The one-electron bond of charges 0.9 and 0.45, over all distances

In atomic units and in the continuum, h = −∇²/2 − 0.9/r₁ − 0.45/r₂ has the ground-state energy ε when its centres are fixed R apart. Bound E, the least value of ε + 0.405/R.

Final and intermediate bounds are rounded outwards (lower ones down, upper ones up), with their coefficients and those of P rounded in the safe direction. The gap comes from the printed bounds.

1. Local energies at a few distances. Put ξ = (r₁ + r₂)/R, η = (r₂ − r₁)/R, x = (1 − η)/2 and ψ = (ξ + c)^σ·e^(βη − pξ)P(x), with σ = 1.35R/(2p) − 1. Then hψ/ψ + 2p²/R² = (GP/P − f)/(2r₁r₂), where y = 1/(ξ + c),
f = σ[2pc + σ + 1 − 2(p(c² − 1) + cσ)y + (σ − 1)(c² − 1)y²] and GP = x(1 − x)(4(p² − β²)P + 4βP′ − P″) + (1 − 2x)((2β − 0.45R)P − P′).
By Barta's inequality, P > 0 and GP ≥ P·max f prove that h is at least −2p²/R². P comes from the power series, and a polynomial is nonnegative on [0, 1] if its coefficients' running sums are.
R = 1.2, p = 0.731: σ = 1.62/1.462 − 1 ≈ 0.10807, and c = 0.95 gives f ≤ 0.2699 − 0.0067y + 0.0094y² ≤ 0.2699 for 0 < y ≤ 1/1.95. With β = 0.3, P = 1 − 0.21x + 0.25x² + 0.02x³ has GP − 0.2699P = 0.0001 + 0.029523x − 0.00598224x² + 0.49542624x³ − 0.48321212x⁴ − 0.03554888x⁵ ≥ 0. So R²ε ≥ −1.068722.
R = 1.8, p = 1.04: σ = 2.43/2.08 − 1 ≈ 0.16827, and c = 0.9 gives f ≤ 0.512 + 0.016y + 0.027y² ≤ 0.528 for 0 < y ≤ 1/1.9. With β = 0.5, P = 1 − 0.34x + 0.42x² + 0.04x³ + 0.09x⁴ has GP − 0.528P = 0.002 + 0.02132x + 0.049864x² − 0.045056x³ + 0.970348x⁴ − 0.58788x⁵ − 0.299376x⁶ ≥ 0. So R²ε ≥ −2.1632.
R = 2.6, p = 1.42: σ = 3.51/2.84 − 1 ≈ 0.23592, and c = 0.9 gives f ≤ 0.895 + 0.028y + 0.035y² ≤ 0.920 for 0 < y ≤ 1/1.9. With β = 0.6, P = 1 − 0.89x + 0.86x² − 0.21x³ + 0.22x⁴ has GP − 0.920P = 0.0017x + 0.079616x² + 0.0501x³ + 0.751408x⁴ + 0.723808x⁵ − 1.457632x⁶ ≥ 0. So R²ε ≥ −4.0328.
R = 4.1, p = 2.11: σ = 5.535/4.22 − 1 ≈ 0.31161, and c = 0.9 gives f ≤ 1.593 + 0.076y + 0.041y² ≤ 1.645 for 0 < y ≤ 1/1.9. With β = 1.5, P = 1 − 0.49x + 0.7x² + 0.35x³ + 0.67x⁴ + 0.76x⁵ has GP − 1.645P = 0.0185x + 0.054384x² + 0.073496x³ − 0.03974x⁴ + 30.418588x⁵ − 23.762844x⁶ − 6.694384x⁷ ≥ 0. So R²ε ≥ −8.9042.
R = 6.3, p = 3.1: σ = 8.505/6.2 − 1 ≈ 0.37177, and c = 0.9 gives f ≤ 2.585 + 0.190y + 0.045y² ≤ 2.698 for 0 < y ≤ 1/1.9. With β = 2.4, P = 1 − 0.74x + 0.85x² + 0.44x³ + 1.4x⁴ + 2.4x⁵ + 3.92x⁶ has GP − 2.698P = 0.007 + 0.02842x + 0.05315x² + 0.05498x³ + 0.0186x⁴ − 0.1572x⁵ + 278.32664x⁶ − 217.7896x⁷ − 60.368x⁸ ≥ 0. So R²ε ≥ −19.22.
R = 10, p = 5.12: σ = 13.5/10.24 − 1 ≈ 0.31836, and c = 0.97 gives f ≤ 3.582 − 0.003y + 0.013y² ≤ 3.584 for 0 < y ≤ 1/1.97. With β = 3.6, P = 1 − 0.9x + 8.4x² + 22x³ + 87x⁴ + 250x⁵ + 640x⁶ + 1400x⁷ has GP − 3.584P = 0.016 + 0.0532x + 3.98096x² + 8.73568x³ + 76.13136x⁴ + 204.144x⁵ + 2302.1088x⁶ + 180207.264x⁷ − 108386.624x⁸ − 74224.64x⁹ ≥ 0. So R²ε ≥ −52.4288.

2. Between them. R²ε is concave, since in units of R the operator R²h is linear in R. So it lies above its chords, and for U = ε + 0.405/R:
R ≤ 0.89: the united atom gives R²ε ≥ −0.91125R², and U ≥ −0.4562.
0.89 to 1.2: R²ε ≥ 0.2741 − 1.1191R, so U ≥ 0.2741/R² − 0.7141/R ≥ −0.4564, with the minimum at R = 0.89.
1.2 to 1.8: R²ε ≥ 1.1203 − 1.8242R, so U ≥ 1.1203/R² − 1.4192/R ≥ −0.4495, with the minimum at R ≈ 1.58.
1.8 to 2.6: R²ε ≥ 2.0434 − 2.337R, so U ≥ 2.0434/R² − 1.932/R ≥ −0.4567, with the minimum at R ≈ 2.12.
2.6 to 4.1: R²ε ≥ 4.4109 − 3.2476R, so U ≥ 4.4109/R² − 2.8426/R ≥ −0.4580, with the minimum at R ≈ 3.10.
4.1 to 6.3: R²ε ≥ 10.3207 − 4.689R, so U ≥ 10.3207/R² − 4.284/R ≥ −0.4446, with the minimum at R ≈ 4.82.
6.3 to 10: R²ε ≥ 37.3250 − 8.9754R, so U ≥ 37.3250/R² − 8.5704/R ≥ −0.4920, with the minimum at R ≈ 8.71.
R ≥ 10: ε rises with R (Lieb and Simon), so U ≥ −52.4288/10² ≥ −0.5243.
The least of these gives E ≥ −0.5243.

3. A trial state at R = 2.2. Take e^(−1.14ξ)Y with Y = 1 + 0.7η + 0.4η². The volume element is (ξ² − η²)dξ dη. So for charges Z₁ and Z₂ and a decay rate w in ξ, ⟨h⟩ = 2⟨w²(ξ² − 1) + (1 − η²)Y′²/Y² − R(Z₁ + Z₂)ξ − R(Z₁ − Z₂)η⟩/(R²⟨ξ² − η²⟩), with separate averages over ξ and η. The weight e^(−2.28ξ) on ξ > 1 gives ⟨ξ⟩ = 82/57 and ⟨ξ²⟩ = 7349/3249. Also
Y² = 1 + 1.4η + 1.29η² + 0.56η³ + 0.16η⁴ and (1 − η²)Y′² = 0.49 + 1.12η + 0.15η² − 1.12η³ − 0.64η⁴.
The weight Y² has mean 1.462 on |η| < 1, and gives ⟨η⟩ = 868/2193, ⟨η²⟩ = 6449/15351 and ⟨(1 − η²)Y′²/Y²⟩ = 206/731. So
⟨h⟩ ≈ 2(1.14²·1.2619 + 0.28181 − 2.97·1.4386 − 0.99·0.39580)/(2.2²(2.2619 − 0.42010)), and ⟨h⟩ ≤ −0.6153. Hence E ≤ −0.6153 + 0.405/2.2 ≤ −0.4312.

Result: −0.5243 ≤ E ≤ −0.4312. The gap is 355% of the trial state's bond energy, 0.0262. Numerical separation gives −0.4320 (uncertified), 0.0923 above the lower bound and 0.0008 below the upper. Against the separated limit −0.405, the bond is worth between 0.0262 and 0.1193. The weakest stretch starts at R = 10.